The saturation field of the spin-(½, 3/2) Heisenberg two-leg ladder with single-ion anisotropy and biquadratic exchange

Each cell n ∈ ℤ has spins aₙ and bₙ of lengths ½ and 3/2 (ħ = 1), and

H = H₀ − h Sᶻ_total, with H₀ = Σₙ [aₙ·aₙ₊₁ + bₙ·bₙ₊₁ + 0.25 aₙ·bₙ + (bᶻₙ)² − 0.2 (bₙ·bₙ₊₁)²].

Bracket h_sat, the least h at which the polarized state is a ground state.

Bounds and percentage ranges are rounded outwards (lower ends down, upper ends up), but values after ≈ are rounded to the nearest. Excesses come from the printed numbers.

The polarized state has ⟨H₀⟩ = 1/4 + 2 × 9/4 + 0.25 × 3/4 − 0.2 × 81/16 = 3.925 per cell. A magnon (one spin lowered by a step) of momentum k costs an eigenvalue of h + T, where the Hermitian matrix T has

T_aa = −1.375 + cos k, T_bb = −4.225 + 2.1 cos k, T_ab = 0.125√3.

With u = cos k, det(h + T) = h² + 3.1uh − 5.6h + 2.1u² − 7.1125u + 5.7625. This is h² − 2.5h + 0.75 at k = 0 and h² − 8.7h + 14.975 at k = π. Over all k, the largest root in h occurs at k = π. Below it a magnon lowers the energy, so h_sat ≥ h₁ = (87 + √1579)/20 ≈ 6.33683.

N magnons that change H₀ by E prove h_sat ≥ −E/N. A site named twice is lowered twice. On Bloch sums of the magnon pairs b₁b₁, b₁b₂, b₁b₃ and b₁b₄ with momentum 0, H₀ changes by [[−8.85, 2.2√3, 0, 0], [2.2√3, −8.55, 2.1, 0], [0, 2.1, −8.45, 2.1], [0, 0, 2.1, −8.45]], with lowest level at most −13.1265, so h_sat ≥ 6.5632, above h₁. Each row below limits the span from the first magnon to the last, in sites ordered a₁, b₁, a₂, …, which cramps the larger N.

N | greatest span | states | momentum | mean span | h_sat ≥ | above h₁?
2 | 48 | 97 | 0 | 2.1 | 6.5989 | yes
3 | 24 | 601 | π | 7.1 | 6.5714 | yes
4 | 12 | 668 | 0 | 7.8 | 6.5215 | yes
5 | 8 | 496 | π | 6.8 | 6.0944 | no
6 | 6 | 269 | 0 | 5.7 | 5.0785 | no

The two magnons favour b₁b₂ (42%), b₁b₁ (33%) and b₁b₃ (16%), with the rest spread over other configurations. A matrix-product state of bond dimension 16 has ⟨H₀⟩ ≤ 1.01169 and ⟨Sᶻ⟩ ≥ 1.56005 per cell, which gives h_sat ≥ (3.925 − 1.01169)/(2 − 1.56005) ≥ 6.6219.

From above, H is the sum of the translates of

K = a₁·a₂ + b₁·b₂ + (1/8) (a₁·b₁ + a₂·b₂) + (1/2) [(bᶻ₁)² + (bᶻ₂)²] − (1/5) (b₁·b₂)² − h[(1/2) (aᶻ₁ + aᶻ₂ + bᶻ₁ + bᶻ₂)],

whose polarized state lies below all its states with 1, 2, 3 and 4 magnons beyond h ≈ 6.337, 7.077, 6.119 and 5.088 respectively (no larger number needs more than the highest of these), so h_sat ≤ 7.077. Longer runs of sites, and added terms that cancel between translates, give these upper bounds:

best cluster tried of each length | equal shares | best terms added | excess over 6.6219 | time
a₁…b₂ | 7.077 | 7.077 | 6.9% | 0.07 s
b₁…b₃ | 7.577 | 6.842 | 3.3% | 0.3 s
a₁…b₃ | 7.545 | 6.841 | 3.3% | 0.4 s
a₁…a₄ | 7.547 | 6.841 | 3.3% | 2 s

So 6.6219 ≤ h_sat ≤ 6.841, which exceeds h₁ by 4.4 to 8.0%. The lower bound comes from the matrix-product state, and the upper from the row a₁…b₃, by separate certificates that are not printed.

With coupling g on (bₙ·bₙ₊₁)², and 2, 3 and 4 magnons kept within spans of only 32, 16 and 10 sites, which can understate or hide their binding:

g | h₁ | reached at | from 2 to 4 magnons | best upper bound on a₁…b₃
−0.1 | (96 + √2371)/20 ≈ 7.2346 | k = π | not needed | 7.2347
−0.3 | (78 + √949)/20 ≈ 5.4403 | k = π | 6.4795 (N = 2) | 6.8382
−0.4 | (69 + √481)/20 ≈ 4.5466 | k = π | 6.5590 (N = 3) | 7.1276
−0.6 | (51 + √31)/20 ≈ 2.8284 | k = π | 7.0755 (N = 3) | 7.7613
−0.8 | (33 + √229)/20 ≈ 2.4066 | k = π | 7.7292 (N = 3) | 8.4456